A one-dimensional cluster ABCD with contact forces

The real line holds one particle A of mass 5, one particle B of mass 1, one particle C of mass 3 and a fixed centre D. H = Σpᵢ²/2mᵢ + Σgᵢⱼδ(xᵢ − xⱼ) over six pairs (ħ = 1), where g(AB) = −1, g(AC) = −1, g(AD) = 0, g(BC) = −2, g(BD) = −2 and g(CD) = −1. Is ABCD stable, and where is the bottom E of its spectrum?

Decimal bounds, including those on the margin of stability, are rounded outwards (lower ones down, upper ones up). Percentages come from the printed bounds.

A pair of reduced mass μ has the cusp exp(−κ|x|), with κ = −μg: κ(AB) = 1 × 5/6 = 5/6, κ(AC) = 1 × 15/8 = 15/8, κ(AD) = 0 × 5 = 0, κ(BC) = 2 × 3/4 = 3/2, κ(BD) = 2 × 1 = 2 and κ(CD) = 1 × 3 = 3. So AB is bound at −½ × 5/6 × 1 = −5/12, AC is bound at −½ × 15/8 × 1 = −15/16, BC is bound at −½ × 3/2 × 2 = −3/2, BD is bound at −½ × 2 × 2 = −2 and CD is bound at −½ × 3 × 1 = −3/2.

Share each particle's kinetic energy equally among its attractive pairs (two for A, three for B, three for C), which then have reduced masses μ(AB) = 30/13, μ(AC) = 90/19, μ(BC) = 9/4, μ(BD) = 3 and μ(CD) = 9. That gives E ≥ −Σμg²/2 = −4575/247 ≥ −18.5223.

Barta: E is at least the least Hψ/ψ of any positive ψ. The product ψ of the six cusps cancels every δ, and decays in each gap at the rate a = Σκ of the pairs spanning it. With vᵢ = −∂ᵢ ln ψ/mᵢ, the twelve orderings up to reflection have
ordering | a | v | Hψ/ψ = −Σ½mv² | probability
ABCD | 65/24, 43/8, 5 | −13/24, −8/3, 1/8, 0 | −69/16 | 0.1238
ABDC | 65/24, 43/8, 51/8 | −13/24, −8/3, 0, 17/8 | −177/16 | 0.0971
ACBD | 65/24, 16/3, 5 | −13/24, −7/8, 1/3, 0 | −31/16 | 0.1248
ACDB | 65/24, 16/3, 13/3 | −13/24, −7/8, 0, 13/3 | −541/48 | 0.1440
ADBC | 65/24, 185/24, 51/8 | −13/24, 0, 4/3, 17/8 | −403/48 | 0.0677
ADCB | 65/24, 185/24, 13/3 | −13/24, 0, 9/8, 13/3 | −577/48 | 0.0996
BACD | 13/3, 43/8, 5 | −13/3, −5/24, 1/8, 0 | −457/48 | 0.0774
BADC | 13/3, 43/8, 51/8 | −13/3, −5/24, 0, 17/8 | −781/48 | 0.0607
BCAD | 13/3, 185/24, 5 | −13/3, −9/8, 13/24, 0 | −577/48 | 0.0540
BDAC | 13/3, 16/3, 51/8 | −13/3, 0, −5/24, 17/8 | −781/48 | 0.0612
CABD | 51/8, 16/3, 5 | −17/8, 5/24, 1/3, 0 | −111/16 | 0.0530
CBAD | 51/8, 185/24, 5 | −17/8, −4/3, 13/24, 0 | −403/48 | 0.0367
The least value, in BADC and BDAC, proves E ≥ −781/48 ≥ −16.2709. The probabilities go as 1/Πa, and averaging with their unrounded values gives E ≤ −9.2834.

The v need not be a gradient. Squaring ∂ᵢ + mᵢvᵢ proves E ≥ −max Σ½mv² whenever the separation speeds of two neighbours, before and after their exchange, add up to at least −2g: 2 for AB, 2 for AC, 0 for AD, 4 for BC, 4 for BD and 2 for CD. The centre D keeps v = 0. The optimum rounds to this, with v reversed and negated in mirror images.
ordering | v | Σ½mv²
ABCD | −1.53, −3.06, −0.25, 0 | 10.6278
ABDC | −1.07, −2.53, 0, 1.75 | 10.65645
ACBD | −1.65, −1.58, −0.39, 0 | 10.6269
ACDB | −1.04, −0.98, 0, 3.61 | 10.66065
ADBC | −0.62, 0, 1.47, 2.4 | 10.68145
ADCB | −0.53, 0, 1.02, 4.09 | 10.6269
BACD | −4.27, −0.74, −0.34, 0 | 10.65885
BADC | −3.6, −0.14, 0, 1.66 | 10.6624
BCAD | −4.05, −1.07, 0.53, 0 | 10.62085
BDAC | −3.39, 0, −0.14, 1.8 | 10.65505
CABD | −2.53, −0.6, −0.61, 0 | 10.6874
CBAD | −2.41, −1.39, 0.62, 0 | 10.6392
In ADCB, for instance, AD has 0.53 − 0.53 = 0 with DACB, DC has 1.02 + 0.98 = 2 with ACDB and CB has 3.07 + 0.93 = 4 with ADBC. Hence E ≥ −10.6874.

For an upper bound, let the rate in a gap depend freely on the two groups that it separates: a = 4.3 for A–BCD, 3.9 for B–ACD, 6.2 for C–ABD, 7.5 for D–ABC, 6.8 for AB–CD, 7.3 for AC–BD and 7.7 for AD–BC.
ordering | probability | v | Σ½mv² | contacts Σga
ABCD | 0.0735 | −0.86, −2.5, −7/30, 0 | 5.056 | −4.3 − 13.6 − 7.5 = −25.4
ABDC | 0.0889 | −0.86, −2.5, 0, 31/15 | 11.38 | −4.3 − 13.6 − 6.2 = −24.1
ACBD | 0.0684 | −0.86, −1, −0.2, 0 | 3.369 | −4.3 − 14.6 − 15 = −33.9
ACDB | 0.1316 | −0.86, −1, 0, 3.9 | 10.95 | −4.3 − 7.3 − 7.8 = −19.4
ADBC | 0.0785 | −0.86, 0, 1.5, 31/15 | 9.381 | −15.4 − 12.4 = −27.8
ADCB | 0.1248 | −0.86, 0, 19/15, 3.9 | 11.86 | −7.7 − 7.8 = −15.5
BACD | 0.0810 | −3.9, −0.58, −7/30, 0 | 8.528 | −3.9 − 6.8 − 7.5 = −18.2
BADC | 0.0980 | −3.9, −0.58, 0, 31/15 | 14.85 | −3.9 − 6.2 = −10.1
BCAD | 0.0715 | −3.9, −19/15, 0.04, 0 | 10.02 | −7.8 − 7.7 = −15.5
BDAC | 0.0913 | −3.9, 0, 0.22, 31/15 | 14.13 | −7.8 − 6.2 = −14
CABD | 0.0475 | −31/15, −0.22, −0.2, 0 | 6.548 | −6.2 − 7.3 − 15 = −28.5
CBAD | 0.0450 | −31/15, −1.5, 0.04, 0 | 7.536 | −12.4 − 7.7 = −20.1
The unrounded entries give E ≤ −10.0320, and sums of 3, 8 and 24 such functions give −10.1359, −10.1914 and −10.2457 (1.2 s).

Against E ≤ −10.2457, relative gaps are 81% for shared kinetic energy, 59% for Barta and 4.0% for the unrounded v, whose bound is −10.6509 (30 ms). Uncertified, the optimum's multipliers (and the trial state) give probability 0.142 (0.131) to ADCB, 0.125 (0.131) to ACDB and 0.132 (0.111) to BADC, the trial state's three likeliest orderings, while ⟨δ⟩ is 2.35 (2.16) for AB, 3.03 (2.92) for AC, 2.38 (2.89) for AD, 2.69 (2.58) for BC, 3.13 (3.00) for BD and 4.29 (4.24) for CD.

The same bound on the fragments gives thresholds of at least −7.1096 for A + BCD, at least −3.7575 for D + ABC, at least −3.1249 for C + ABD, at least −3.0008 for B + ACD, −47/16 for AC + BD, −23/12 for AB + CD and −3/2 for AD + BC. So ABCD is stable, by at least 3.1361, or about 31% of |E|.